Bounding H² instead of H: an Ising model with transverse fields on some sites on a triangle

Each site has a spin ½ with Pauli matrices X, Y, Z, and a string is a product of these. Enclose the lowest eigenvalue E₀ of
  (a) H = Z₁Z₂ + Z₁Z₃ + Z₂Z₃ − 3X₁
  (b) H = 3Z₁Z₂ + 3Z₁Z₃ + 3Z₂Z₃ − X₁ − 2X₃
  (c) H = Z₁Z₂ + Z₁Z₃ + Z₂Z₃ − X₃
  (d) H = −2Z₁Z₂ − 2Z₁Z₃ − 2Z₂Z₃ − X₃

Bounds, including intermediate ones, are rounded outwards (lower ones down, upper ones up). Percentages come from the rounded numbers as printed.

(a) A sum Σ aP of mutually anticommuting strings squares to Σ a², so it is at least −√(Σ a²). Splitting the terms into such groups,
  −3X₁ + Z₁Z₂ ≥ −√(9 + 1) = −√10
  Z₁Z₃ + Z₂Z₃ ≥ −2 (term by term)
and E₀ ≥ −2 − √10 ≥ −5.1623.

In H², only commuting pairs leave cross terms:
  2(Z₁Z₂)(Z₁Z₃) = 2Z₂Z₃
  2(Z₁Z₂)(Z₂Z₃) = 2Z₁Z₃
  2(Z₁Z₃)(Z₂Z₃) = 2Z₁Z₂
  2(Z₂Z₃)(−3X₁) = −6X₁Z₂Z₃
So H² = 12 + 2Z₂Z₃ + 2Z₁Z₃ + 2Z₁Z₂ − 6X₁Z₂Z₃. Shifting H cancels Z₂Z₃, Z₁Z₃ and Z₁Z₂: (H − 1)² = 13 − 6X₁Z₂Z₃ + 6X₁.

Grouping again,
  6X₁ − 6X₁Z₂Z₃ ≤ 12 (term by term)
Thus (H − 1)² ≤ 25 and E₀ ≥ −4.

For an upper bound, take the state (unnormalized, with Z = 1 on ↑):
  |↑↓↑⟩ + |↓↓↑⟩ on sites 1, 2 and 3, with ⟨X₁⟩ = 1, ⟨Z₁Z₂⟩ = ⟨Z₁Z₃⟩ = 0, ⟨Z₂Z₃⟩ = −1
This gives ⟨H⟩ = −1 − 3 = −4. The bounds meet, so E₀ = −4.

(b) Grouping the terms,
  −X₁ + 3Z₁Z₂ ≥ −√(1 + 9) = −√10
  −2X₃ + 3Z₁Z₃ ≥ −√(4 + 9) = −√13
  3Z₂Z₃ ≥ −3
and E₀ ≥ −3 − √10 − √13 ≥ −9.7679.

The cross terms are
  2(3Z₁Z₂)(3Z₁Z₃) = 18Z₂Z₃
  2(3Z₁Z₂)(3Z₂Z₃) = 18Z₁Z₃
  2(3Z₁Z₂)(−2X₃) = −12Z₁Z₂X₃
  2(3Z₁Z₃)(3Z₂Z₃) = 18Z₁Z₂
  2(3Z₂Z₃)(−X₁) = −6X₁Z₂Z₃
  2(−X₁)(−2X₃) = 4X₁X₃
So H² = 32 + 18Z₂Z₃ + 18Z₁Z₃ − 12Z₁Z₂X₃ + 18Z₁Z₂ − 6X₁Z₂Z₃ + 4X₁X₃. Shifting H cancels Z₂Z₃, Z₁Z₃ and Z₁Z₂: (H − 3)² = 41 − 12Z₁Z₂X₃ − 6X₁Z₂Z₃ + 4X₁X₃ + 6X₁ + 12X₃.

Grouping again,
  6X₁ − 12Z₁Z₂X₃ ≤ √(36 + 144) = 6√5
  12X₃ − 6X₁Z₂Z₃ ≤ √(144 + 36) = 6√5
  4X₁X₃ ≤ 4
Thus (H − 3)² ≤ 45 + 12√5 and E₀ ≥ −5.4755.

For an upper bound, take these blocks side by side:
  7|↑↑⟩ + 6|↑↓⟩ + 4|↓↑⟩ + |↓↓⟩ on sites 1 and 3, with ⟨X₁⟩ = ⟨Z₁⟩ = 2/3, ⟨X₃⟩ = 46/51, ⟨Z₃⟩ = 14/51, ⟨Z₁Z₃⟩ = −1/51
  |↓⟩ on site 2, with ⟨Z₂⟩ = −1
A term's mean is the product of its parts' means in the blocks. This gives ⟨H⟩ = 3·(2/3)·(−1) + 3·(−1/51) + 3·(−1)·(14/51) − 2/3 − 2·(46/51) = −91/17 ≤ −5.3529.

Hence −5.4755 ≤ E₀ ≤ −5.3529, a gap of 2.3% of the trial energy's depth below the spectrum's mean (at 0). Numerically (uncertified) E₀ ≈ −5.3569, so the lower bound has 97% of the slack.

(c) Grouping the terms,
  −X₃ + Z₁Z₃ ≥ −√(1 + 1) = −√2
  Z₁Z₂ + Z₂Z₃ ≥ −2 (term by term)
and E₀ ≥ −2 − √2 ≥ −3.4143.

The cross terms are
  2(Z₁Z₂)(Z₁Z₃) = 2Z₂Z₃
  2(Z₁Z₂)(Z₂Z₃) = 2Z₁Z₃
  2(Z₁Z₂)(−X₃) = −2Z₁Z₂X₃
  2(Z₁Z₃)(Z₂Z₃) = 2Z₁Z₂
So H² = 4 + 2Z₂Z₃ + 2Z₁Z₃ − 2Z₁Z₂X₃ + 2Z₁Z₂. Shifting H cancels Z₂Z₃, Z₁Z₃ and Z₁Z₂: (H − 1)² = 5 − 2Z₁Z₂X₃ + 2X₃.

Grouping again,
  2X₃ − 2Z₁Z₂X₃ ≤ 4 (term by term)
Thus (H − 1)² ≤ 9 and E₀ ≥ −2.

For an upper bound, take the state:
  |↑↓↑⟩ + |↑↓↓⟩ on sites 1, 2 and 3, with ⟨X₃⟩ = 1, ⟨Z₁Z₂⟩ = −1, ⟨Z₁Z₃⟩ = ⟨Z₂Z₃⟩ = 0
This gives ⟨H⟩ = −1 − 1 = −2. The bounds meet, so E₀ = −2.

(d) Grouping the terms,
  −X₃ − 2Z₁Z₃ ≥ −√(1 + 4) = −√5
  −2Z₁Z₂ − 2Z₂Z₃ ≥ −4 (term by term)
and E₀ ≥ −4 − √5 ≥ −6.2361.

The cross terms are
  2(−2Z₁Z₂)(−2Z₁Z₃) = 8Z₂Z₃
  2(−2Z₁Z₂)(−2Z₂Z₃) = 8Z₁Z₃
  2(−2Z₁Z₂)(−X₃) = 4Z₁Z₂X₃
  2(−2Z₁Z₃)(−2Z₂Z₃) = 8Z₁Z₂
So H² = 13 + 8Z₂Z₃ + 8Z₁Z₃ + 4Z₁Z₂X₃ + 8Z₁Z₂.

Grouping again,
  4Z₁Z₂X₃ + 8Z₁Z₃ ≤ √(16 + 64) = 4√5
  8Z₁Z₂ + 8Z₂Z₃ ≤ 16 (term by term)
Thus H² ≤ 29 + 4√5 and E₀ ≥ −6.1599.

Squaring once more helps. B = H² − 13 has B² = 208 + 128Z₁Z₂ + 128Z₁Z₃ + 128Z₂Z₃ + 64X₃, where
  64X₃ + 128Z₁Z₃ ≤ √(4096 + 16384) = 64√5
  128Z₁Z₂ + 128Z₂Z₃ ≤ 256 (term by term)
so B ≤ 24.6396 and E₀ ≥ −6.1352.

For an upper bound, take the state:
  7|↑↑↑⟩ + |↑↑↓⟩ on sites 1, 2 and 3, with ⟨X₃⟩ = 7/25, ⟨Z₁Z₂⟩ = 1, ⟨Z₁Z₃⟩ = ⟨Z₂Z₃⟩ = 24/25
This gives ⟨H⟩ = −2 − 2·(24/25) − 2·(24/25) − 7/25 = −6.12.

Hence −6.1352 ≤ E₀ ≤ −6.12, a gap of 0.25% of the trial energy's depth below the spectrum's mean (at 0). Numerically E₀ ≈ −6.1231, so the lower bound has 80% of the slack.